6 repelling beads joined by 7 springs

Classical beads a to f move in three dimensions. Each of the springs ab, bc, be, bf, cd, ce, cf has the energy r²/2, and each of the 15 pairs of beads adds 1/r, r being their distance. Springs can cross. Enclose the lowest energy E₀.

Bounds are rounded outwards (lower ones down, upper ones up), the best c down, and energies in other dimensions up. Gaps come from the printed bounds.

For any w > 0, 1/r ≥ m(w) − wr²/2 with m = (3/2)w^(1/3), and equality at w = 1/r³. Giving each pair a weight w leaves Σ m(w) plus a quadratic form in the positions, with the matrix Ω = L − L(w), where L is the springs' graph Laplacian and L(w) that of the weights. So Ω ⪰ 0 proves E₀ ≥ Σ m(w).

Equal weights. The degrees are 1, 4, 4, 1, 2, 2, and det(λ − L) = λ(λ − 2)(λ² − 6λ + 4)(λ² − 6λ + 6). Its lowest nonzero root, 0.7639, must cover the eigenvalue 6w of L(w), so w = 0.1273 (rounded down) and E₀ ≥ 11.31.

Paths. There are 7, 7, 1 pairs at graph distances D = 1, 2, 3. Try w = c/D³. By Cauchy–Schwarz a pair's r² is at most D times the sum of r² along a shortest path, so it loads each spring there by c/D², shared equally among such paths. The loads, divided by c, are
ab cd: 1 + 3/4 + 1/9 = 1.8611
bc: 1 + 2/4 + 1/9 = 1.6111
be bf ce cf: 1 + (3/2)/4 = 1.375
Loads up to 1 keep Ω ⪰ 0, so c ≈ 0.5373. The unrounded c gives m ≈ 1.2195, 0.6097, 0.4065 and E₀ ≥ 13.21. Testing Ω directly allows c = 0.61, for 13.78.

Free weights. E is convex in the Gram matrix of the beads, so its minimum in 5 dimensions is easy to find, and its unrounded distances give the best w, here rounded down.
pairs | D | r | w | m
ab cd | 1 | 1.269 | 0.489 | 1.18176
bc | 1 | 1.196 | 0.585 | 1.25452
be bf ce cf | 1 | 1.108 | 0.735 | 1.35369
ac bd | 2 | 2.464 | 0.0668 | 0.60863
ae af de df | 2 | 2.086 | 0.11 | 0.71871
ef | 2 | 1.865 | 0.154 | 0.80402
ad | 3 | 3.733 | 0.0192 | 0.40166
Ω has the diagonal 0.205, 1.389, 1.389, 0.205, 0.156, 0.156, and exact elimination finds only the positive pivots 0.205, 0.115, 0.833, 0.001, 0.001. So E₀ ≥ 14.3305. Weights of 14 digits (<0.01 s) give 14.334962, and with the best of 150 descents in 3D,
14.334962 ≤ E₀ ≤ 14.334963.

Relative to the upper bound, the gap is 21% with equal weights, 7.8% with paths, 3.9% with the best c and under 0.0001% with free weights. The relaxed optimum spans 2 dimensions (numerically), with Σx² = 7.68, 1.74 along its principal axes. In a ground state the form ½ Σ Ω_ij x_i·x_j of the 14-digit weights can't exceed their gap, 1×10⁻⁶. Past its lowest 3, the eigenvalues of that Ω exceed 0.041, so the squared distances from a plane sum to at most 5×10⁻⁵. In 1D the best found is 16.528.